Casimir inequalities for a spin-½ Heisenberg strip with three sites, one square and one pendant spin per cell

Each cell n ∈ ℤ has spins aₙ, bₙ and cₙ of length ½ (ħ = 1), and

H = Σₙ [4 aₙ·bₙ + 3 (aₙ·cₙ + cₙ·aₙ₊₂ + cₙ·cₙ₊₁)].

Bound the ground-state energy per cell, e, in exact rationals by adding angular momenta.

Bounds and percentage ranges are rounded outwards (lower ends down, upper ends up), but a fraction's decimal after ≈ is rounded to the nearest. The gap and percentages come from the printed bounds.

Averaged over n, let x = ⟨aₙ·bₙ⟩, y = ⟨aₙ·cₙ + cₙ·aₙ₊₂⟩/2 and z = ⟨cₙ·cₙ₊₁⟩, so that e = 4x + 6y + 3z. A block here is two groups of spins, with one coupling inside each and one between them. The pairs in a group of total length A add up to [A(A + 1) − Σs(s + 1)]/2, and groups of lengths A ≥ B have a scalar product in [−B(A + 1), AB]. A block's lowest level, averaged over its images under the lattice's symmetries, is a linear inequality on the means, and a linear program combines these.

Single bonds give x ≥ −3/4, y ≥ −3/4 and z ≥ −3/4, so e ≥ −3 − 9/2 − 9/4 = −39/4 = −9.75.

Blocks of three spins:
- a₁·(b₁ + c₁) ≥ −½×(1 + 1), so x + y ≥ −1 (the last optimum had −3/2).
- c₂·(c₁ + a₂) ≥ −½×(1 + 1), so y + z ≥ −1 (was −3/2).
- c₂·(c₁ + c₃) ≥ −½×(1 + 1), so z ≥ −1/2 (was −3/4).
Then e = 4(x + y) + 2(y + z) + z ≥ −4 − 2 − 1/2 = −13/2 = −6.5. An optimal point is x = −1/2, y = −1/2, z = −1/2.

Blocks of four spins:
- a₃·(c₁ + b₃ + c₃) ≥ −½×(3/2 + 1), so x + 2y ≥ −5/4 (was −3/2).
Then e = 2(x + y) + 2(x + 2y) + 3z ≥ −2 − 5/2 − 3/2 = −6. An optimal point is x = −3/4, y = −1/4, z = −1/2. Such blocks of five or six gain nothing in x, y and z alone.

All two-group blocks of up to six among nine consecutive spins (ordered a₁, b₁, c₁, a₂, …), with 18 unknowns, stay at −6.

From above, take products of blocks in which two groups at full length are coupled to their least total spin. The projection theorem gives the moments, and a bond between blocks has their product. Periods of 1, 2 and 3 cells were searched.
- Single spins, repeated every two cells: point a₁, b₂, c₂ up and b₁, c₁, a₂ down. Then x = −1/4, y = −1/4 and z = −1/4, so e ≤ −13/4 = −3.25.
- Pairs, repeated every two cells: couple a₁ with b₁ to a singlet, so that ⟨a₁·b₁⟩ = −3/4; likewise c₁ with c₂; likewise a₂ with b₂. Then x = −3/4, y = 0 and z = (−3/4 + 0)/2 = −3/8, so e ≤ −33/8 = −4.125.
- Up to five spins, repeated every three cells: couple a₁ with b₁ to a singlet, so that ⟨a₁·b₁⟩ = −3/4; likewise a₂ with b₂; couple c₁ + b₃ + c₃ (spin 3/2) with c₂ + a₃ (spin 1) to total spin ½, pointing up, so that, for example, ⟨c₁·c₂⟩ = −5/12, ⟨cᶻ₁⟩ = 5/18 and ⟨cᶻ₂⟩ = −1/6. Then x = (−2×3/4 − 5/12)/3 = −23/36, y = (4×0 − 2×5/12)/6 = −5/36 and z = (−2×5/12 + 25/324)/3 = −245/972, so e ≤ −1343/324 ≈ −4.1451.

Numerically, weighted clusters of 13 spins certify e ≥ −5.220 (0.5 s for the best cluster tried), and a matrix-product state of bond dimension 32 certifies e ≤ −5.075 (1 s). The gap between the rational bounds −6 and −1343/324 is 1.855, about 37% of |e| ≈ 5.075. By the numerical bounds, the rational lower bound's own error is 42 to 50% of that gap.

The matrix-product state has x = −0.6241, y = −0.2443 and z = −0.3711 (uncertified). Its excess over −6 is the sum of each inequality's slack times its multiplier:

inequality | slack | multiplier | product
x + y ≥ −1 | 0.1316 | 2 | 0.2632
x + 2y ≥ −5/4 | 0.1373 | 2 | 0.2746
z ≥ −1/2 | 0.1289 | 3 | 0.3867

These products, from the rounded means, add up to 0.9245.

With coupling J on the y and z bonds, e = 4x + 2Jy + Jz. Other blocks then matter too:
- c₂·(c₁ + a₂ + c₃ + a₄) ≥ −½×(2 + 1), so y + z ≥ −3/4.
- c₂·(c₁ + a₂ + c₃) ≥ −½×(3/2 + 1), so y + 2z ≥ −5/4.
- c₁·(a₁ + a₃) ≥ −½×(1 + 1), so y ≥ −1/2.

J | optimal x, y, z | e ≥
0 to 8 | −3/4, −1/4, −1/2 | −3 − J
8 to 16 | −1/4, −1/2, −1/4 | −1 − (5/4)J